Eight s and d bosons between the U(5), O(6) and SU(3) limits: the lowest L = 8 level

In the interacting boson model of a nucleus, eight bosons occupy one s and five d states. With n_d the number of d bosons, d̃_m = (−1)^m d_(−m) and T_k = [d† × d̃] coupled to rank k,
H = 40 n_d − Q·Q, Q = d†s + s†d̃ − 0.6 (√7/2) T₂,
in units of the quadrupole strength. Bound E, the lowest energy with angular momentum L = 8.

After allowing for any numerical error, bounds are rounded outwards (lower ones down, upper ones up), and gaps come from the printed numbers. In the pair matrices, diagonal elements are rounded down, and the others away from zero.

Q = 0.4 Q′ + 0.6 Q″ mixes generators of O(6) and SU(3), so Q·Q = 0.4 Q′·Q′ + 0.6 Q″·Q″ − 0.42 T₂·T₂. In the labels σ of O(6) and τ of O(5), Q′·Q′ = σ(σ + 4) − τ(τ + 3), while Q″·Q″ = C/2 − 3L(L + 1)/8 with the SU(3) Casimir C = λ² + μ² + λμ + 3λ + 3μ, and T₂·T₂ = [4n_d(n_d + 5) − 4τ(τ + 3) + L(L + 1)]/14. So at L = 8, H = f − 0.4 σ(σ + 4) − 0.3 C, with f = 40.6 n_d + 0.12 n_d² + 0.28 τ(τ + 3) + 18.36, and E is at least the sum of the parts' minima. This L allows τ = 4, 5, 6, 7, 8 with n_d = τ, τ + 2, …, and f is least at n_d = 4, τ = 4. With σ ≤ 8 and C ≤ 16·19 (at λ = 16, μ = 0), E ≥ 190.52 − 38.4 − 91.2 ≥ 60.92. The first two parts both conserve τ, and together are tridiagonal in n_d, since σ(σ + 4) = 8·12 − P†P with P = d̃·d̃ − s². At τ = 4 the diagonal is (156.92, 246.92, 344.28) and the off-diagonal −0.4·(√312, √120), with no eigenvalue below 156.36. Next, τ = 5 has none below 199.25, τ = 6 none below 243.68 and τ = 7 none below 289.64, nor does the remaining τ. So E ≥ 156.36 − 91.2 ≥ 65.16.

H is also a sum over 28 pairs, once one-body terms are shared among 7 partners. On the pair states (s², d²) of spin 0, (sd, d²) of spin 2 and d² of spin 4, the pair Hamiltonian, rounded so that its lowest eigenvalues can only fall, is [−1.4286, −4.4722; −4.4722, 9.7028], [2.7671, 2.245; 2.245, 11.2328] and 10.6028, with lowest eigenvalues ≥ −3.0028, 2.2085 and 10.6028. So E ≥ 28·(−3.0028) ≥ −84.08. Fixing ⟨L·L⟩ = 72 gives 33.01. That optimum is no state, since its unrounded moments give ⟨|d†s − s†d̃|²⟩ ≈ −0.26.

Squares of one-body operators can't be negative, so they can be subtracted from H first, as can any multiple of L·L − 72, which vanishes in this sector. The best choice, rounded, is O₁†·O₁ + 1.22 (L·L − 72), with O₁ = −0.4 d†s + 1.4 s†d̃. The pair matrices become [1.48, −1.9678; −1.9678, 24.8285], [2.3442, 2.245; 2.245, 19.0385] and 1.3285, with lowest eigenvalues ≥ 1.3153, 2.0475 and 1.3285. So E ≥ 28·1.3153 ≥ 36.82. Unrounded, the bound is 36.94. Reoptimized, it falls to 33.01 without the squares of rank 2, while any other one kind can be left out to these digits.

The lowest L = 8 states of the three symmetry limits, and diagonalization (32 states), give upper bounds. The relaxations' moments are uncertified.
source | bound on E | ⟨n_d⟩ | ⟨n_d²⟩ | ⟨Q·Q⟩
U(5) vibrator | ≤ 99.33 | 4.00 | 16.00 | 60.68
O(6) γ-soft rotor | ≤ 112.18 | 4.67 | 22.75 | 74.49
SU(3) rotor | ≤ 139.20 | 5.78 | 34.60 | 91.91
diagonalization | ≤ 90.38 | 4.20 | 17.88 | 77.48
with squares (30 ms) | ≥ 36.94 | 2.21 | 17.68 | 51.48
pairs and L·L (20 ms) | ≥ 33.01 | 2.47 | 19.75 | 65.71
So 65.16 ≤ E ≤ 90.38, with the lower bound from the tridiagonal matrices. Relative to the quadrupole energy 77.48, the gaps are 38% for the separate Casimirs, 33% for the tridiagonal bound, 74% for pairs with ⟨L·L⟩ fixed and 69% with squares. Those last two fix only the mean of L·L, and mixing 9/34 of the true L = 16 level into the L = 0 one meets that at the energy (9/34)·296.88 + (25/34)·(−49.00) ≈ 42.56, which no positivity condition could exclude.

Two lower bounds and the upper bound, for even L up to 8:
L | tridiagonal | with squares | E ≤
0 | −108.39 | −49.24 | −49.00
2 | −70.62 | −42.15 | −20.81
4 | −29.06 | −25.46 | 11.78
6 | 16.21 | 0.84 | 48.89
8 | 65.16 | 36.94 | 90.38
E(2) − E(0) lies between 6.85 and 28.43, and the ratio [E(4) − E(0)]/[E(2) − E(0)] between 0.83 and 8.88.